Energy bounds for the spin-½ Heisenberg chain with nickel-mean bonds

An infinite chain has spins Sₙ of length ½ (ħ = 1). A bond of type A adds Sₙ·Sₙ₊₁ to H, and one of type B adds 0.5 Sₙ·Sₙ₊₁. The letters are those of the infinite word that A → ABBB, B → A generates. Bound the ground-state energy per site, e.

Bounds are rounded outwards (lower ones down, upper ones up). Gaps come from the printed bounds.

The word begins ABBBAAAABBBABBBABBBABBBA. The letter counts transform by [[1, 1], [3, 0]], with leading eigenvalue (1 + √13)/2, so A and B have frequencies (−1 + √13)/6 and (7 − √13)/6. Counting longer words in the substituted ones gives theirs likewise. Share each term equally among the windows of three spins that hold it. H is the sum of the windows' operators, so e is at least the mean of their lowest levels.

bonds | frequency | operator | lowest level
AA | (−5 + 2√13)/9 | 0.5 S₁·S₂ + 0.5 S₂·S₃ | −0.5
AB | (7 − √13)/18 | 0.5 S₁·S₂ + 0.25 S₂·S₃ | −(3 + 2√3)/16 ≈ −0.4040
BA | (7 − √13)/18 | 0.25 S₁·S₂ + 0.5 S₂·S₃ | −(3 + 2√3)/16 ≈ −0.4040
BB | (7 − √13)/9 | 0.25 S₁·S₂ + 0.25 S₂·S₃ | −0.25

So e ≥ −0.3696.

On four spins equal shares give −0.3909. Shares may depend on the word, if they still add up along the chain. These optimized and rounded ones do better:

bonds | frequency | operator | lowest level
AAA | (−10 + 4√13)/27 | 0.3 S₁·S₂ + 0.4 S₂·S₃ + 0.3 S₃·S₄ | −(5 + 2√7)/20 ≈ −0.5146
AAB | (−5 + 2√13)/27 | 0.3 S₁·S₂ + 0.7 S₂·S₃ + 0.3 S₃·S₄ | −(13 + 2√43)/40 ≈ −0.6529
ABB | (7 − √13)/18 | 0.1 S₂·S₃ + 0.1 S₃·S₄ | −0.1
BAA | (−5 + 2√13)/27 | 0.3 S₁·S₂ + 0.7 S₂·S₃ + 0.3 S₃·S₄ | −(13 + 2√43)/40 ≈ −0.6529
BAB | (31 − 7√13)/54 | 0.3 S₁·S₂ + S₂·S₃ + 0.3 S₃·S₄ | −(4 + √19)/10 ≈ −0.8359
BBA | (7 − √13)/18 | 0.1 S₁·S₂ + 0.1 S₂·S₃ | −0.1
BBB | (7 − √13)/18 | 0.1 S₁·S₂ + 0.3 S₂·S₃ + 0.1 S₃·S₄ | −(5 + 2√7)/40 ≈ −0.2573

So e ≥ −0.3667.

On five spins equal shares give −0.3560. These optimized and rounded ones do better:

bonds | frequency | operator | lowest level
AAAA | (−5 + 2√13)/27 | 0.15 S₁·S₂ + 0.35 S₂·S₃ + 0.35 S₃·S₄ + 0.15 S₄·S₅ | −0.46759
AAAB | (−5 + 2√13)/27 | 0.15 S₁·S₂ + 0.3 S₂·S₃ + 0.45 S₃·S₄ + 0.15 S₄·S₅ | −0.50331
AABB | (−5 + 2√13)/27 | 0.2 S₁·S₂ + 0.35 S₂·S₃ + 0.25 S₃·S₄ + 0.15 S₄·S₅ | −0.44632
ABBB | (7 − √13)/18 | 0.05 S₁·S₂ + 0.05 S₂·S₃ + 0.1 S₃·S₄ + 0.05 S₄·S₅ | −0.12305
BAAA | (−5 + 2√13)/27 | 0.15 S₁·S₂ + 0.45 S₂·S₃ + 0.3 S₃·S₄ + 0.15 S₄·S₅ | −0.50331
BABB | (31 − 7√13)/54 | 0.15 S₁·S₂ + 0.45 S₂·S₃ + 0.25 S₃·S₄ + 0.15 S₄·S₅ | −0.48922
BBAA | (−5 + 2√13)/27 | 0.15 S₁·S₂ + 0.25 S₂·S₃ + 0.35 S₃·S₄ + 0.2 S₄·S₅ | −0.44632
BBAB | (31 − 7√13)/54 | 0.15 S₁·S₂ + 0.25 S₂·S₃ + 0.45 S₃·S₄ + 0.15 S₄·S₅ | −0.48922
BBBA | (7 − √13)/18 | 0.05 S₁·S₂ + 0.1 S₂·S₃ + 0.05 S₃·S₄ + 0.05 S₄·S₅ | −0.12305

So e ≥ −0.3447.

From above, cut the chain into blocks in symmetrized ground states, so that cut bonds average to zero. For example, open blocks have ground energies −0.750 for A, −0.375 for B, −1.616 for AAA, −1.286 for AAB, −1.161 for ABB, −1.000 for BAB and −0.808 for BBB. Optimized cuts give e ≤ −0.285 for blocks of up to 2 spins, −0.305 for 4, −0.317 for 6, −0.320 for 8, −0.322 for 10, −0.324 for 12 and −0.3255 for 14. With up to six, the main blocks are BBABB (43% of the spins), BAAAA (18%) and AAAAB (18%). After 8 substitutions A and B become blocks of 1159 and 508 spins that tile the chain with the frequencies of A and B. On them, matrix-product states of bond dimension 16 have energies of at most −382.53 and −166.71, so the mean energy over the mean length gives e ≤ −0.3293.

In the optimized lower bounds below, each window may pass to the next any operator on their common spins, which can beat the shares printed above. A gap is the distance to −0.3293, as a fraction of |e| ≈ 0.3293.

spins | words | equal shares | gap | optimized | gap | time
3 | 4 | −0.3696 | 12% | −0.3696 | 12% | 0.1 s
4 | 7 | −0.3909 | 19% | −0.365 | 11% | 0.3 s
5 | 9 | −0.3560 | 8.1% | −0.344 | 4.5% | 0.5 s
6 | 10 | −0.364 | 11% | −0.342 | 3.9% | 0.9 s
7 | 11 | −0.350 | 6.3% | −0.33521 | 1.8% | 1 s
8 | 13 | −0.353 | 7.2% | −0.3345 | 1.6% | 5 s

Hence −0.3345 ≤ e ≤ −0.3293. The lower bound comes from the optimized windows of eight spins in this table, by a separate certificate that is not printed.